Whole electrons as constraints: ZrN as its bond stretches, (7e, 9o)

The bond length is set to r = 1.71, 3.4, 4.3 and 5.5 Å. At each point H is the Coulomb Hamiltonian of 7 electrons in the 9 active orbitals of a ²A₁ CASSCF/def2-SVP (core potential on Zr) solution, with 6 inner orbitals (4 a₁, 1 b₁, 1 b₂) kept full. This finite model is defined by its integrals in double precision, and its lower bounds say nothing about the continuum.

The active orbitals are rotated to diagonalize their Löwdin population on one side of the bond, A (Zr), assigned to A if that exceeds ½, and made natural within each side. At 5.5 Å, A has orbitals 1, 2, 3 and 4 of these (C2v labels), where outer means beyond the valence shells:
1 (a₁): Zr 5sσ
2 (b₁): Zr 4dπ
3 (b₂): Zr 4dπ
4 (a₁): outer Zr pσ
5 (a₁): N 2pσ
6 (b₁): N 2pπ
7 (b₂): N 2pπ
8 (a₁): outer N dδ
9 (a₂): outer N dδ

E(r) is H's lowest doublet eigenvalue, in millihartree (mEh) from −100.960 hartree, and the stretching energy is E(5.5 Å) − E(1.71 Å). Do the density-matrix lower bounds share out fractions of an electron, and what does it buy to forbid that?

Energy bounds are rounded outwards (lower ones down, upper ones up). The gaps and percentages that follow come from the printed numbers.

⟨H⟩ is linear in the one- and two-electron density matrices (the moments), so its minimum under conditions that every state obeys is a lower bound, here certified in interval arithmetic. The minimizing moments are called the optimum. With annihilators a, occupations n = a†a and their total N, ⟨B†B⟩ ≥ 0 for any linear combination B of monomials aa (D), a†a† (Q) or a†a (G). For aaa (T1) or a†aa (T2), the three-electron terms cancel in ⟨B†B + BB†⟩ ≥ 0. T2′ is ⟨B†B + CC†⟩ ≥ 0, where C is of type a†aa and B adds single annihilators to it. The moments are averaged over the doublet (Ψ's below, too), and obey the sum rules ⟨S²⟩ = 3/4 and ⟨X(N − 7)⟩ = 0 for X = 1 or a†a.

A count K, meaning a sum of occupations with integer coefficients, has integer eigenvalues, so ⟨(K − j)(K − j − 1)⟩ ≥ 0 for every whole j. This cut is linear in the moments. It says that if ⟨K⟩ has the fractional part f, then K's variance is at least f(1 − f), where G only asks for 0.

Full CI gives a numerically exact trial state Ψ, and a stretching energy of 197.254 mEh. Each lower bound below is followed by its gap to the trial energy, as a share of that. N_A counts the active electrons on A, and is listed by its mean and variance (rounded and uncertified). A ! marks a variance that no state could have.
r | E ≤ | N_A in Ψ | E ≥ by DQG | its N_A | E ≥ by DQG+T1+T2′ | its N_A
1.71 Å | 0.089 | 3.540, 0.664 | −8.35 (4.3%) | 3.542, 0.619 | −1.329 (0.72%) | 3.541, 0.651
3.4 Å | 200.753 | 3.986, 0.032 | 193.99 (3.4%) | 3.936, 0.039 ! | 200.172 (0.29%) | 3.974, 0.033
4.3 Å | 198.121 | 4.000, 0.004 | 194.78 (1.7%) | 3.983, 0.007 ! | 197.986 (0.068%) | 3.998, 0.004
5.5 Å | 197.343 | 4.000, 0.001 | 194.55 (1.4%) | 3.989, 0.002 ! | 197.269 (0.038%) | 3.999, 0.001
So at 5.5 Å, DQG shares the charge between the sides as no state or mixture of states could.

At 5.5 Å, Ψ has the leading weights |211011100⟩ 0.9747, |011211100⟩ 0.0240, |211010011⟩ 0.0006, |211101100⟩ 0.0006 (digits are occupations), and the mean occupations 1.95, 1.00, 1.00, 0.05, 1.00, 1.00, 1.00, 0.00, 0.00. The DQG optimum has 1.93, 1.00, 1.00, 0.07, 1.00, 1.00, 1.00, 0.00, 0.00. A search over coefficients 0 and ±1 now adds, at first one at a time, cuts that are violated by over 0.001 (n with no arrow counts both spins). Each line describes the optimum under the cuts above it, only the first few are shown, and a sum marked ≈ was taken before rounding. From DQG, each line's cut is the best of up to six tried, except an opening one for N_A.

From DQG, where E ≥ 194.55:
K = N_A = n₁ + n₂ + n₃ + n₄ has the mean 3.9891 and the variance 0.0020, below 0.9891×0.0109 = 0.0108 (in Ψ, 4.0004 and 0.0007). Imposing ⟨(K − 3)(K − 4)⟩ ≥ 0 gives E ≥ 194.72, with 6.1% of the gap closed.
K = n₁↑ + n₂↓ + n₄↑ has the mean 1.499 and the variance 0.228, below 0.499×0.501 = 0.250 (in Ψ, 1.500 and 0.251). Imposing ⟨(K − 1)(K − 2)⟩ ≥ 0 gives E ≥ 195.395, with 30% of the gap closed so far.
K = n₁↑ + n₃↑ + n₆↑ + n₇↑ − n₁↓ has the mean 1.500 and the variance 0.100, below 0.500×0.500 = 0.250 (in Ψ, 1.499 and 0.362). Imposing ⟨(K − 1)(K − 2)⟩ ≥ 0 gains next to nothing.
K = n₁↑ + n₃↓ + n₄↑ has the mean 1.499 and the variance 0.231, below 0.499×0.501 = 0.250 (in Ψ, 1.500 and 0.251). Imposing ⟨(K − 1)(K − 2)⟩ ≥ 0 gives E ≥ 196.034, with 53% of the gap closed so far.

From DQG+T1+T2′, where E ≥ 197.269:
K = n₆ + n₇ + n₈ + n₉ − n₂ − n₃ has the mean 0.0025 and the variance 0.0001, below 0.0025×0.9975 = 0.0025 (in Ψ, 0.0000 and 0.0000). Imposing ⟨K(K − 1)⟩ ≥ 0 gives E ≥ 197.312, with 58% of the gap closed.
K = n₆ + n₇ + n₈ + n₉ − n₁ − n₄ − n₅ has the mean −0.9981 and the variance 0.0001, below 0.0019×0.9981 = 0.0019 (in Ψ, −1.0000 and 0.0000). Imposing ⟨K(K + 1)⟩ ≥ 0 gives E ≥ 197.319, with 68% of the gap closed so far.

At 3.4 Å, the orbitals are 1 [Zr 5sσ, a₁], 2 [Zr 4dπ, b₁], 3 [Zr 4dπ, b₂], 4 [outer Zr pσ, a₁], 5 [N 2pσ, a₁], 6 [N 2pπ, b₁], 7 [N 2pπ, b₂], 8 [outer N dδ, a₁] and 9 [outer N dδ, a₂], with the first 4 on A. Ψ has the leading weights |211011100⟩ 0.932, |111111100⟩ 0.021, |111021100⟩ 0.019, |011211100⟩ 0.014, and the mean occupations 1.93, 1.00, 1.00, 0.06, 1.01, 1.00, 1.00, 0.00, 0.00. The DQG optimum has 1.87, 0.99, 0.99, 0.09, 1.04, 1.01, 1.01, 0.00, 0.00.

From DQG, where E ≥ 193.99:
K = N_A = n₁ + n₂ + n₃ + n₄ has the mean 1.875 + 0.986 + 0.986 + 0.089 ≈ 3.936 and, from its terms' variances and covariances, the variance 0.175 + 0.015 + 0.015 + 0.135 + 2(−0.011 − 0.011 − 0.133 − 0.007 + 0.006 + 0.006) ≈ 0.039, below 0.936×0.064 = 0.060 (in Ψ, 3.986 and 0.032). Imposing ⟨(K − 3)(K − 4)⟩ ≥ 0 gives E ≥ 194.34, with 5.2% of the gap closed.
K = n₁↓ + n₂ + n₃ has the mean 2.925 and the variance 0.052, below 0.925×0.075 = 0.069 (in Ψ, 2.963 and 0.039). Imposing ⟨(K − 2)(K − 3)⟩ ≥ 0 gives E ≥ 194.63, with 9.5% of the gap closed so far.
K = n₁↑ + n₄↑ + n₅↑ + n₈ has the mean 1.495 and the variance 0.236, below 0.495×0.505 = 0.250 (in Ψ, 1.501 and 0.256). Imposing ⟨(K − 1)(K − 2)⟩ ≥ 0 gives E ≥ 194.74, with 11% of the gap closed so far.

From DQG+T1+T2′, where E ≥ 200.172:
K = n₁↓ + n₂ + n₃ has the mean 2.9509 and the variance 0.0422, below 0.9509×0.0491 = 0.0467 (in Ψ, 2.9631 and 0.0393). Imposing ⟨(K − 2)(K − 3)⟩ ≥ 0 gives E ≥ 200.200, with 4.8% of the gap closed.

The lower bounds after up to 103 such cuts each (at most 12 a round), with the share of each gap that the cut for N_A alone closes, and that all of them close (– if the search found none violated by over 0.001 at the start, or there was no gap):
r | DQG and cuts | N_A alone | all cuts | DQG+T1+T2′ and cuts | N_A alone | all cuts
1.71 Å | −8.31 (4.3%) | – | 0.5% | −1.329 (0.72%) | – | –
3.4 Å | 194.86 (3.0%) | 5.2% (E ≥ 194.34) | 13% | 200.200 (0.28%) | – | 4.8%
4.3 Å | 195.93 (1.1%) | 3.6% (E ≥ 194.90) | 34% | 198.045 (0.039%) | – | 44%
5.5 Å | 196.216 (0.57%) | 6.1% (E ≥ 194.72) | 60% | 197.319 (0.012%) | – | 68%

At 5.5 Å, DQG with cuts (14 s, the whole search included) is still looser than DQG+T1+T2′ without (5.1 s). In this orbital space the stretching energy is at least 194.55 − 0.089 = 194.461 mEh by DQG, and at least 197.319 − 0.089 = 197.23 by DQG+T1+T2′ and cuts.